Lowest level of a polyomino of 16 squares with attractive walls

· · · A · ·
· · B C · ·
· · D E F G
H I J K L M
N O · · P ·

In the union of these 16 unit squares, a particle has the energy ∫|∇ψ|² + ∮αψ², so that ∂ψ/∂n + αψ = 0 on the boundary. Here α = −0.5 on every wall. Bound the lowest eigenvalue λ, in the continuum. How does λ respond to a change of one wall?

Bounds are rounded outwards (lower ones down, upper ones up). Gaps come from the printed bounds.

A constant ψ gives λ ≤ (−0.5×24)/16 = −3/4. Along a straight run of squares, the energy per unit probability is at least the lowest level of an interval with the same length and end coefficients.

direction | runs | length | α at the ends | level ≥
along x | A, P | 1 | −0.5, −0.5 | −1.090
along x | BC, NO | 2 | −0.5, −0.5 | −0.596
along x | DEFG | 4 | −0.5, −0.5 | −0.360
along x | HIJKLM | 6 | −0.5, −0.5 | −0.293
along y | ACEK | 4 | −0.5, −0.5 | −0.360
along y | BDJ, FLP | 3 | −0.5, −0.5 | −0.436
along y | GM, HN, IO | 2 | −0.5, −0.5 | −0.596

No square's two runs are cheaper than P's, so slicing gives λ ≥ −1.526.

From above, try a piecewise bilinear ψ with these corner values:

 ·  ·  · 16 16  ·  ·
 ·  ·  7  7  9  ·  ·
 ·  ·  4  3  3  3  4
 4  2  2  2  2  2  3
 3  2  2  2  3  3  4
 4  3  3  ·  6  6  ·

Summed over A to P, ∫|∇ψ|² = (394 + 76 + 160 + 16 + 6 + 6 + 12 + 16 + 0 + 0 + 4 + 6 + 12 + 12 + 6 + 54)/6 = 130 and ∫ψ² = (5380 + 1030 + 1168 + 280 + 228 + 228 + 330 + 280 + 144 + 144 + 184 + 228 + 330 + 330 + 228 + 756)/36 = 313. The integral of ψ² is 896 where α = −0.5. So λ ≤ −318/313 ≤ −1.015.

Hersch's method gives each shared edge its own number p, and adds p∫ψ² over that edge to the energy on one side and −p∫ψ² on the other, which changes nothing in total. Each square then separates into intervals with these Robin coefficients at their ends (α at walls), and λ is at least the lowest square's level. The table gives each interval's two coefficients and its ground state, with rounded constants and coordinates measured within the square, and adds up the exact levels, each rounded down.

square | x ends: ground state | y ends: ground state | level ≥
A | (−0.5, −0.5): cosh(1.04x − 0.52) | (0.93, −0.5): sinh(0.175y + 0.19) | −1.090 − 0.031 = −1.121
B | (−0.5, −0.39): cosh(0.982(1−x) − 0.42) | (0.67, −0.5): sinh(0.395y + 0.68) | −0.965 − 0.157 = −1.122
C | (0.39, −0.5): cosh(0.562x + 0.85) | (1.11, −0.93): sinh(0.898y + 1.1) | −0.317 − 0.807 = −1.124
D | (−0.5, −0.1): cosh(0.825(1−x) − 0.12) | (0.7, −0.67): sinh(0.659y + 1.8) | −0.681 − 0.435 = −1.116
E | (0.1, 0.38): cos(0.667x − 0.15) | (0.23, −1.11): cosh(1.24y + 0.19) | 0.444 − 1.549 = −1.105
F | (−0.38, −0.18): cosh(0.774(1−x) − 0.24) | (0.1, −0.5): cosh(0.719y + 0.14) | −0.600 − 0.517 = −1.117
G | (0.18, −0.5): cosh(0.676x + 0.27) | (−0.08, −0.5): cosh(0.814y − 0.099) | −0.458 − 0.663 = −1.121
H | (−0.5, 0.12): cosh(0.708(1−x) + 0.17) | (−0.03, −0.5): cosh(0.788y − 0.038) | −0.502 − 0.621 = −1.123
I | (−0.12, −0.25): cosh(0.622x − 0.20) | (−0.16, −0.5): cosh(0.857y − 0.19) | −0.387 − 0.735 = −1.122
J | (0.25, 0): cos(0.480(1−x)) | (−0.5, −0.7): cosh(1.16y − 0.46) | 0.230 − 1.346 = −1.116
K | (0, −0.29): cosh(0.566x) | (−0.5, −0.23): cosh(0.894(1−y) − 0.26) | −0.321 − 0.801 = −1.122
L | (0.29, −0.01): cos(0.503x − 0.52) | (−0.93, −0.1): cosh(1.17(1−y) − 0.086) | 0.253 − 1.370 = −1.117
M | (0.01, −0.5): cosh(0.766x + 0.013) | (−0.5, 0.08): cosh(0.729(1−y) + 0.11) | −0.588 − 0.532 = −1.120
N | (−0.5, 0.06): cosh(0.740(1−x) + 0.081) | (−0.5, 0.03): cosh(0.756(1−y) + 0.040) | −0.548 − 0.572 = −1.120
O | (−0.06, −0.5): cosh(0.804x − 0.075) | (−0.5, 0.16): cosh(0.687(1−y) + 0.24) | −0.646 − 0.472 = −1.118
P | (−0.5, −0.5): cosh(1.04x − 0.52) | (−0.5, 0.93): sinh(0.175(1−y) + 0.19) | −1.090 − 0.031 = −1.121

Hence λ ≥ −1.124, set by C. Subdividing tightens this. Each row below uses the optimal p on its grid for the lower bound, and Rayleigh–Ritz with piecewise biquadratic functions for the upper one. Graded parts grow as 1:3:5:… from both ends.

parts per side | numbers p | functions | lower | upper | gap/(−upper) | time
1 | 20 | 89 | −1.120 | −1.099 | 1.9% | 9 ms
2 equal | 104 | 305 | −1.1106 | −1.1019 | 0.79% | 20 ms
4 graded | 464 | 1121 | −1.1057 | −1.1032 | 0.23% | 40 ms
8 graded | 1952 | 4289 | −1.10414 | −1.10352 | 0.056% | 0.2 s
16 graded | 8000 | 16769 | −1.10372 | −1.10356 | 0.014% | 0.7 s

With a single wall changed, the same two methods give these enclosures of λ, for seven of the 16 walls.

wall | α | lower | upper
right of GM | −0.5 → 0 | −1.095 | −1.094
top of FG | −0.5 → 0 | −1.092 | −1.091
bottom of NO | −0.5 → 0 | −1.101 | −1.100
left of A | −0.5 → 0 | −1.019 | −1.018
right of AC | −0.5 → 0 | −1.014 | −1.013
right of P | −0.5 → 0 | −1.095 | −1.094
left of P | −0.5 → 0 | −1.095 | −1.094